Extinction rate of a population with threshold infection, pair annihilation and death by crowding

Each site of an infinite chain is empty (0) or holds a particle (1). Strings of adjacent sites change as follows:
1 → 0 at rate 1
100 → 110, 001 → 011 and 101 → 111 at rate 0.5 each
11 → 00 at rate 0.5
111 → 101 at rate 0.5
Bound the gap α above the empty state: the supremum of the rates at which the mean particle number decays exponentially from every finite start.

Bounds are rounded outwards (lower ones down, upper ones up). The percentage width comes from the printed bounds.

Let [w] count the occurrences of a pattern w, with * for any site, and let a prime denote the expected rate of change. Empty sites can be eliminated, as in [10] = [1] − [11]. Then
[1]′ = −2[11] − 0.5[1*1]
[11]′ = [1] − 3.5[11] − 2[111]
[1*1]′ = [11] − 2[1*1] − 2[111] + [1**1] − 1.5[1*11] − 1.5[11*1]
[111]′ = [11] + 0.5[1*1] − 6[111] − 2[1111]

Lower bounds. These equations need not close. It is enough to find a combination F, at least a multiple of the particle number, with F′ ≤ −γF in every finite configuration; then α ≥ γ.
- F = [1] has F′ = −2[11] − 0.5[1*1]. On the configurations 1, 11, 101, 111, 1001, 1011, 1101, 1111, −F′/F is 0, 1.00, 0.25, 1.50, 0, 0.83, 0.83, 1.75. In general −F′ = 2[11] + 0.5[101] + 0.5[111] ≥ 0, which does not show decay.
- F = 2[1] − [11] = [1] + [01] has F′ = −[1] − 0.5[11] − [1*1] + 2[111]. On the configurations 1, 11, 101, 111, 1001, 1011, 1101, 1111, −F′/F is 0.50, 0.83, 0.75, 0.75, 0.50, 0.90, 0.90, 0.70. In general −F′ − 0.5F = [011] + [101] ≥ 0, so α ≥ 0.5.
- F = 15[1] − 10[11] − 2[1*1] + 4[111] = 7[1] + 4[01] + 2[001] + 2[010] has F′ = −10[1] + 7[11] − 1.5[1*1] − 2[1**1] + 3[1*11] + 3[11*1] − 8[1111]. On the configurations 1, 11, 101, 111, 1001, 1011, 1101, 1111, −F′/F is 0.67, 0.65, 0.77, 0.65, 0.73, 0.71, 0.71, 0.76. In general −F′ − 0.64F = 0.02[1] + 0.16[01] + 0.22[010] + 0.78[101] + [0101] + 2[1001] + [1010] + 4[1111] ≥ 0, so α ≥ 0.64.

Upper bounds. Ending the process once its particles span more than 3 sites only speeds the decay. The shapes 1, 11, 101, 111 then have the generator G = [[−2,1,0,0], [2,−3.5,0,1], [2,0,−3.5,0.5], [1,2,1.5,−5.5]]. The vector f = (30, 34, 28, 30) has −Gf = (26, 29, 23, 25) ≤ 0.867f, so α ≤ 0.867. Widths 2, 4, 6, 9, 12 with f optimized give 1.15, 0.755, 0.692, 0.6771, 0.67576 (the last in 4 s).

An F with F′ ≥ −γF likewise gives α ≤ γ. Linear programs over the patterns up to each length, verified in integers, give:
length | α ≥ | α ≤ | seconds
1 | none | 2.50 | 0.2
2 | 0.500 | 1.14 | 0.2
3 | 0.661 | 0.825 | 0.2
4 | 0.6735 | 0.727 | 0.2
5 | 0.67537 | 0.697 | 0.3
6 | 0.67559 | 0.6846 | 0.7
8 | 0.67562 | 0.6773 | 11

So 0.67562 ≤ α ≤ 0.67576, a width of 0.021% of the upper bound. Of the lengths tried, 2 is the first to prove exponential extinction.